Contact wells on a ring

(a) A particle on a ring of length 8 has H = −d²/dx² − Σgᵢδ(x − xᵢ) (ħ²/2m = 1), with g = (1, 1/2, 1, −3, 1/2) at the points 0, 2, 4, 6, 7. Enclose the lowest energy E₀.
(b) As in (a), with g = (1, 1/2, 1, −3, 3/2).
(c) As in (a), with g = (1, 1/2, 1, −3, 3).

Bounds are rounded outwards (lower ones down, upper ones up). Gaps and percentages come from the rounded numbers as printed.

(a) At fixed values v on the wells, the least ∫(ψ′² + κ²ψ²) is κv·Mv. A stretch of length L adds coth κL to M's diagonal at both ends and −1/sinh κL between them. So E₀ ≥ −κ² exactly when κM − diag g ≥ 0, and as no off-diagonal entry is positive it is enough that κ(Mv)ᵢ ≥ gᵢvᵢ for one positive v. Rational e^κ makes M rational.

κ = ln(5/2) gives (coth, 1/sinh) = (29/21, 20/21) for L = 1 and (641/609, 200/609) for L = 2. With v = (1, 1, 1, 1, 1),
  (234/203) ln(5/2) ≥ 1, as (Mv)₁ = 494/203 − 200/609 − 20/21 = 234/203
  (42/29) ln(5/2) ≥ 1/2, as (Mv)₂ = −200/609 + 1282/609 − 200/609 = 42/29
  (42/29) ln(5/2) ≥ 1, as (Mv)₃ = −200/609 + 1282/609 − 200/609 = 42/29
  (234/203) ln(5/2) ≥ −3, as (Mv)₄ = −200/609 + 494/203 − 20/21 = 234/203
  (6/7) ln(5/2) ≥ 1/2, as (Mv)₅ = −20/21 − 20/21 + 58/21 = 6/7
so E₀ ≥ −ln²(5/2) > −0.840.

κ = ln 2 gives (coth, 1/sinh) = (5/3, 4/3) for L = 1 and (17/15, 8/15) for L = 2. With v = (7, 5, 5, 2, 5),
  (154/15) ln 2 ≥ 7, as (Mv)₁ = 98/5 − 8/3 − 20/3 = 154/15
  (74/15) ln 2 ≥ 5/2, as (Mv)₂ = −56/15 + 34/3 − 8/3 = 74/15
  (38/5) ln 2 ≥ 5, as (Mv)₃ = −8/3 + 34/3 − 16/15 = 38/5
  −(56/15) ln 2 ≥ −6, as (Mv)₄ = −8/3 + 28/5 − 20/3 = −56/15
  (14/3) ln 2 ≥ 5/2, as (Mv)₅ = −28/3 − 8/3 + 50/3 = 14/3
so E₀ ≥ −ln²2 > −0.481.

κ = ln(9/5) gives (coth, 1/sinh) = (53/28, 45/28) for L = 1 and (3593/2968, 2025/2968) for L = 2. Then v = (3, 2, 2, 1, 2) has Mv = (14043/2968, 4247/2968, 8297/2968, −4379/2968, 8/7), and κv·Mv = (42129/2968 + 4247/1484 + 8297/1484 − 4379/2968 + 16/7) ln(9/5) < 9 + 2 + 4 − 3 + 2 = Σgv². So E₀ ≤ −ln²(9/5) < −0.345.

So −0.481 ≤ E₀ ≤ −0.345, a gap of 35% of |E₀|. Numerically (uncertified) E₀ ≈ −0.3890. On the same scale the lower bounds −0.840 and −0.481 miss it by 116% and 24%, and the upper by 11%.

(b) κ = ln 4 gives (coth, 1/sinh) = (17/15, 8/15) for L = 1 and (257/255, 32/255) for L = 2. With v = (1, 1, 1, 1, 1),
  (126/85) ln 4 ≥ 1, as (Mv)₁ = 182/85 − 32/255 − 8/15 = 126/85
  (30/17) ln 4 ≥ 1/2, as (Mv)₂ = −32/255 + 514/255 − 32/255 = 30/17
  (30/17) ln 4 ≥ 1, as (Mv)₃ = −32/255 + 514/255 − 32/255 = 30/17
  (126/85) ln 4 ≥ −3, as (Mv)₄ = −32/255 + 182/85 − 8/15 = 126/85
  (6/5) ln 4 ≥ 3/2, as (Mv)₅ = −8/15 − 8/15 + 34/15 = 6/5
so E₀ ≥ −ln²4 > −1.922.

κ = ln(7/3) gives (coth, 1/sinh) = (29/20, 21/20) for L = 1 and (1241/1160, 441/1160) for L = 2. With v = (13, 4, 3, 3, 15),
  (3593/232) ln(7/3) ≥ 13, as (Mv)₁ = 37999/1160 − 441/290 − 63/4 = 3593/232
  (359/145) ln(7/3) ≥ 2, as (Mv)₂ = −5733/1160 + 1241/145 − 1323/1160 = 359/145
  (4359/1160) ln(7/3) ≥ 3, as (Mv)₃ = −441/290 + 3723/580 − 1323/1160 = 4359/1160
  −(1353/145) ln(7/3) ≥ −9, as (Mv)₄ = −1323/1160 + 8769/1160 − 63/4 = −1353/145
  (267/10) ln(7/3) ≥ 45/2, as (Mv)₅ = −273/20 − 63/20 + 87/2 = 267/10
so E₀ ≥ −ln²(7/3) > −0.718.

κ = ln(9/4) gives (coth, 1/sinh) = (97/65, 72/65) for L = 1 and (6817/6305, 2592/6305) for L = 2. Then v = (4, 1, 1, 1, 4) has Mv = (34376/6305, 674/6305, 130/97, −14302/6305, 32/5), and κv·Mv = (137504/6305 + 674/6305 + 130/97 − 14302/6305 + 128/5) ln(9/4) < 16 + 1/2 + 1 − 3 + 24 = Σgv². So E₀ ≤ −ln²(9/4) < −0.657.

So −0.718 ≤ E₀ ≤ −0.657, a gap of 8.7% of |E₀|. Numerically (uncertified) E₀ ≈ −0.6993. On the same scale the lower bounds −1.922 and −0.718 miss it by 175% and 2.7%, and the upper by 6.0%.

(c) κ = ln 8 gives (coth, 1/sinh) = (65/63, 16/63) for L = 1 and (4097/4095, 128/4095) for L = 2. With v = (1, 1, 1, 1, 1),
  (1022/585) ln 8 ≥ 1, as (Mv)₁ = 2774/1365 − 128/4095 − 16/63 = 1022/585
  (126/65) ln 8 ≥ 1/2, as (Mv)₂ = −128/4095 + 8194/4095 − 128/4095 = 126/65
  (126/65) ln 8 ≥ 1, as (Mv)₃ = −128/4095 + 8194/4095 − 128/4095 = 126/65
  (1022/585) ln 8 ≥ −3, as (Mv)₄ = −128/4095 + 2774/1365 − 16/63 = 1022/585
  (14/9) ln 8 ≥ 3, as (Mv)₅ = −16/63 − 16/63 + 130/63 = 14/9
so E₀ ≥ −ln²8 > −4.325.

κ = ln(9/2) gives (coth, 1/sinh) = (85/77, 36/77) for L = 1 and (6577/6545, 648/6545) for L = 2. With v = (11, 1, 1, 4, 33),
  (50194/6545) ln(9/2) ≥ 11, as (Mv)₁ = 13802/595 − 648/6545 − 108/7 = 50194/6545
  (5378/6545) ln(9/2) ≥ 1/2, as (Mv)₂ = −648/595 + 13154/6545 − 648/6545 = 5378/6545
  (9914/6545) ln(9/2) ≥ 1, as (Mv)₃ = −648/6545 + 13154/6545 − 2592/6545 = 9914/6545
  −(844/119) ln(9/2) ≥ −12, as (Mv)₄ = −648/6545 + 55208/6545 − 108/7 = −844/119
  (5070/77) ln(9/2) ≥ 99, as (Mv)₅ = −36/7 − 144/77 + 510/7 = 5070/77
so E₀ ≥ −ln²(9/2) > −2.263.

κ = ln 4 gives (coth, 1/sinh) = (17/15, 8/15) for L = 1 and (257/255, 32/255) for L = 2. Then v = (1, 0, 0, 0, 2) has Mv = (274/255, −32/255, 0, −16/15, 4), and κv·Mv = (274/255 + 8) ln 4 < 1 + 12 = Σgv². So E₀ ≤ −ln²4 < −1.921.

So −2.263 ≤ E₀ ≤ −1.921, a gap of 15% of |E₀|. Numerically (uncertified) E₀ ≈ −2.2449. On the same scale the lower bounds −4.325 and −2.263 miss it by 93% and 0.81%, and the upper by 14%.